Temple and Schur bounds for Cu₄Ni₂ as a ring of 5 with one edge capped

Sites 1, 5 are Ni²⁺ (s = 1); sites 2, 3, 4, 6 are Cu²⁺ (s = 1/2). H = Σ J Sᵢ·Sⱼ over 7 bonds (model values, cm⁻¹):
J = 40 on 1–2, 4–5
J = 25 on 1–6
J = −20 on 2–3, 3–4
J = 16 on 2–6
J = 4 on 1–5
Bound E(S), the lowest energy of total spin S, and find the ground state's spin.

Bounds are rounded outwards (lower ones down, upper ones up), and the squared elements w and the terms of Schur's sum are rounded up. Errors and differences come from the printed numbers.

With S(…) summing spins, H is H₀ = 40 S₁·S₂ + 25 S(1,2)·S₆ + 40 S₄·S₅ plus V = 4 S₁·S₅ − 20 S₂·S₃ − 9 S₂·S₆ − 20 S₃·S₄. If S(1,2), S(1,2,6), S(4,5) and S(1,2,4,5,6) have spins a, b, c and d, H₀ has Kambe's levels ε = 7.5 a(a+1) + 12.5 b(b+1) + 20 c(c+1) − 119.375. Piece by piece,
  4 S₁·S₅ ≥ −4×1×(1 + 1) = −8
  −20 S₂·S₃ ≥ −20×(1/2)×(1/2) = −5
  −9 S₂·S₆ ≥ −9×(1/2)×(1/2) = −2.25
  −20 S₃·S₄ ≥ −20×(1/2)×(1/2) = −5
So V ≥ −8 − 5 − 2.25 − 5 = −20.25.

By Weyl, a sector's nth level is at least its nth ε − 20.25; ρ is this bound for n = 2. Its first Kambe state has ⟨H⟩ = η ≥ E, where each bond of V adds J × projection factors × the dot product of the groups it joins. V's squared elements w to other states follow from 6j symbols, and only nonzero ones are listed. Temple gives E ≥ η − Σw/(ρ − η) if η < ρ. The Schur complement gives E ≥ L if L < ρ and Σ w/(ε − 20.25 − L) ≤ η − L.

S = 0, 6 multiplets: (a, b, c, d) = (1/2, 0, 1/2, 1/2) at ε = −98.75, (1/2, 1, 1/2, 1/2) at −73.75, (3/2, 1, 1/2, 1/2) at −51.25, (1/2, 1, 3/2, 1/2) at −13.75, …
  η = −98.75 + 0 + 0 − 9×(−1/3)×(−3/4) − 20×(−1/3)×(−3/4) = −106, and ρ = −94.
  To (1/2, 1, 1/2, 1/2) at −73.75: w = (16×4 − 3×20)²×1/432 < 0.037038
  To (3/2, 1, 1/2, 1/2) at −51.25: w = (4×4 − 3×20)²×1/54 < 35.852
  To (1/2, 1, 3/2, 1/2) at −13.75: w = 4²×8/27 < 4.7408
  To (3/2, 1, 3/2, 1/2) at 8.75: w = 4²×4/27 < 2.3704
  Temple: E ≥ −106 − 43.000238/12 ≥ −109.584.
  Schur: L = −107.1 works, as 0.037038/13.1 + 35.852/35.6 + 4.7408/73.1 + 2.3704/95.6 ≤ 0.00283 + 1.00708 + 0.06486 + 0.0248 = 1.09957 ≤ 1.1.

S = 1, 13 multiplets: (a, b, c, d) = (1/2, 0, 1/2, 1/2) at ε = −98.75, (1/2, 1, 1/2, 1/2) at −73.75, (1/2, 1, 1/2, 3/2) at −73.75, (3/2, 1, 1/2, 1/2) at −51.25, …
  η = −98.75 + 0 + 0 − 9×(−1/3)×(−3/4) − 20×(−1/3)×(1/4) = −298/3, between −99.33334 and −99.33333, and ρ = −94.
  To (1/2, 1, 1/2, 1/2) at −73.75: w = (16×4 + 20)²×1/432 < 16.334
  To (1/2, 1, 1/2, 3/2) at −73.75: w = 20²×1/54 < 7.4075
  To (3/2, 1, 1/2, 1/2) at −51.25: w = (4×4 + 20)²×1/54 = 24
  To (3/2, 1, 1/2, 3/2) at −51.25: w = 20²×4/27 < 59.26
  To (1/2, 0, 3/2, 3/2) at −38.75: w = 20²×2/9 < 88.889
  To (1/2, 1, 3/2, 1/2) at −13.75: w = 4²×8/27 < 4.7408
  To (3/2, 1, 3/2, 1/2) at 8.75: w = 4²×4/27 < 2.3704
  Temple: E ≥ −99.33334 − 203.0017/5.33333 ≥ −137.397, worse than Weyl's −119.
  Schur: L = −105.772 works, as 16.334/11.772 + 7.4075/11.772 + 24/34.272 + 59.26/34.272 + 88.889/46.772 + 4.7408/71.772 + 2.3704/94.272 ≤ 1.38753 + 0.62925 + 0.70029 + 1.72911 + 1.90048 + 0.06606 + 0.02515 = 6.43787 ≤ 6.43866.

Diagonalization certifies −106.61828 ≤ E(0) ≤ −106.61827. Errors from that upper end, relative to η − E ≈ −106 + 106.61827 = 0.61827, with Schur and Ritz keeping the lowest Kambe states exactly:
  Weyl: ≥ −119 (2003%)
  Temple: ≥ −109.584 (480%)
  1 state: ≥ −107.1 (78%), ≤ −106 (100%)
  2 states: ≥ −107.116 (81%), ≤ −106.001 (99.8%)
  3 states: ≥ −106.637 (3.0%), ≤ −106.559 (9.6%)
  5 states: ≥ −106.61831 (<0.01%), ≤ −106.61793 (0.055%)
Schur's bound holds at every size, but need not rise with it.
Second-order perturbation theory, −106 − 0.037038/25 − 35.852/47.5 − 4.7408/85 − 2.3704/107.5 ≈ −106.834, is too low by 35% of η − E.

For other spins Weyl gives E(2) ≥ −94 from (1/2, 1, 1/2, 3/2), E(3) ≥ −34 from (1/2, 1, 3/2, 5/2), E(4) ≥ 38.5 from (3/2, 2, 3/2, 7/2). So S = 0 is lowest, by between −105.772 + 106.61827 = 0.84627 and −99.33333 + 106.61828 = 7.28495 cm⁻¹.